An off-centre donor in a flat parabolic dot

The confinement has ω_x = 4 and ω_y = 4. In effective atomic units and without spin, H = ½p² + 8(x − 1)² + 8y² − 1/r. Enclose E, the lowest level with even parity under y → −y, in the 2D continuum.

Bounds, including intermediate ones, are rounded outwards (lower ones down, upper ones up). Gaps and percentages come from the printed numbers.

Expanded, H = H₀ − 1/r with H₀ = ½p² + 8r² − 16x + 8. Its normal modes have Ω = 4 along x; Ω = 4 along y. So its spectrum in the sector starts at E₀ = 4.

Dropping the harmonic terms leaves the Coulomb level n = 1/2, so E ≥ −2. Giving 0.36p² to the attraction puts its level n = 1/2 at −2/0.72. Then H₀ − 0.36p² starts at 4·√0.28 ≥ 2.116. Together, E ≥ −0.662. From above, the trial function e^(−λr) with n, abs(m) = 1/2, 0 has ⟨H⟩ = 0.5λ² − 2λ + 8 + 12/λ², and λ = 2.9 gives E ≤ 7.832.

To prove E ≥ ε, show that H − ε has no negative eigenvalue. For a share t of the kinetic energy, write H − ε = [t(p² + λ²)/2 − 1/r] + W. The bracket is diagonal in the Sturmians, which are Coulomb functions with the common exponent λ and ⟨1/r⟩ = 1. Its entries are tλn − 1, with n = radial nodes + |m| + ½, so only the first few are negative. If W ≥ 0, then W ≥ WP(PWP)⁻¹PW for any projector P (Aronszajn), and with P on a few Sturmians that leaves a finite matrix. For one function φ, with w = ⟨s, Wφ⟩ on each Sturmian s, the determinant changes sign, so that one negative eigenvalue is lifted, if ⟨φ, Wφ⟩ + Σw²/(tλn − 1) < 0. Sturmians left out of a table have w = 0.

Take t = 0.22, λ = 4 and ε = 1.7. Then H₀ − 0.11p² starts at 4·√0.78 ≥ 3.5327. That is at least ε + tλ²/2 = 3.46, so W ≥ 0. For the single Sturmian φ with n, abs(m) = 1/2, 0,
  Wφ = [1.56/r − 1.7 + 8r² − 16x]φ.
The table has each operator's element between s and φ at λ = 1. By scaling, w is their sum with the weights −1.7/4 = −0.425, 8/4³ = 0.125 and −16/4² = −1, plus 1.56 for s = φ.
s (n, abs(m)) | overlap | r² | x | w | tλn − 1 | w²/(tλn − 1)
1/2, 0 | 1/2 | 3/4 | 0 | 1.441 | −0.56 | −3.708
3/2, 0 | −1/2 | −9/4 | 0 | −0.06875 | 0.32 | 0.01477
3/2, 1 | 0 | 0 | 3/4 | −0.7500 | 0.32 | 1.758
5/2, 0 | 0 | 9/4 | 0 | 0.2813 | 1.2 | 0.06594
5/2, 1 | 0 | 0 | −√3/4 | 0.4330 | 1.2 | 0.1562
7/2, 0 | 0 | −3/4 | 0 | −0.09375 | 2.08 | 0.0042
The last column and ⟨φ, Wφ⟩ = 1.441 add up to −0.27 < 0. That lifts the bracket's only negative entry, so E ≥ 1.7.

Now P takes all Sturmians with n ≤ N. The upper bound is Rayleigh–Ritz's in the same shells, with its own λ, and both are checked in interval arithmetic.
N | functions | λ | t | lower | upper | gap/binding | seconds, given λ
1/2 | 1 | 4 | 0.22 | 1.7 | 7.9 | 5.1 | 0.02
3/2 | 3 | 3.5 | 0.176 | 2.55 | 4.8 | 1.8 | 0.02
5/2 | 6 | 4 | 0.13 | 2.690 | 3.58 | 0.73 | 0.02
9/2 | 15 | 4 | 0.1225 | 2.765 | 2.90 | 0.11 | 0.03
13/2 | 28 | 4 | 0.1219 | 2.7730 | 2.787 | 0.011 | 0.04
19/2 | 55 | 5 | 0.08427 | 2.774376 | 2.77488 | 4.1e-4 | 0.04
27/2 | 105 | 8 | 0.03602 | 2.774380 | 2.7744369 | 4.6e-5 | 0.1
39/2 | 210 | 8 | 0.036 | 2.774433893 | 2.774433944 | 4.2e-8 | 0.08
The binding energy obeys 1.225566056 ≤ E₀ − E ≤ 1.225566107, and relative gaps use its lower end. The earlier lower bounds fall short of the best upper one by 390% (free atom), 280% (shared kinetic energy) and 88% (one-function projection).

Perturbation theory from −2 adds 11 at first order, and −9.9375 (|m| = 0) and −21 (|m| = 1) at second order. Its total, −21.9, is below the best lower bound by 2010% of the binding energy.

Keeping only the lowest angular momenta, at N = 27/2 and the same λ, with t searched afresh:
max abs(m) | its weight in ψ at N = 39/2 (uncertified) | lower | upper
0 | 0.3751 | 1.0 | 7.6
1 | 0.4163 | 2.23 | 4.6
2 | 0.1549 | 2.67 | 3.31
3 | 0.0425 | 2.761 | 2.92
4 | 0.0092 | 2.7729 | 2.806

The best Ritz function's moments (uncertified), with the first trial's in brackets, are ⟨1/r⟩ ≈ 1.47 (5.80), ⟨x²⟩ ≈ 0.901 (0.0892), ⟨y²⟩ ≈ 0.116 (0.0892) and ⟨x⟩ ≈ 0.865 (0).

Varying the offset, which leaves E₀ the same:
offset | binding at least | at most
0.1 | 4.3650 | 4.3652
0.6 | 2.7444 | 2.7445
1 | 1.2255 | 1.2256
1.3 | 0.8273 | 0.8274

The sector's lowest level of H + gx is concave in g, and its slope is the mean ⟨x⟩. So the chords between lower bounds at ±g and E ≤ 2.774433944 enclose that mean.
g | lower at g | lower at −g | mean ≥ | ≤
5 | 5.887628243 | −2.598714340 | 0.62 | 1.08
0.5 | 3.195280251 | 2.330142887 | 0.841 | 0.889
0.05 | 2.817586728 | 2.731046549 | 0.8630 | 0.8678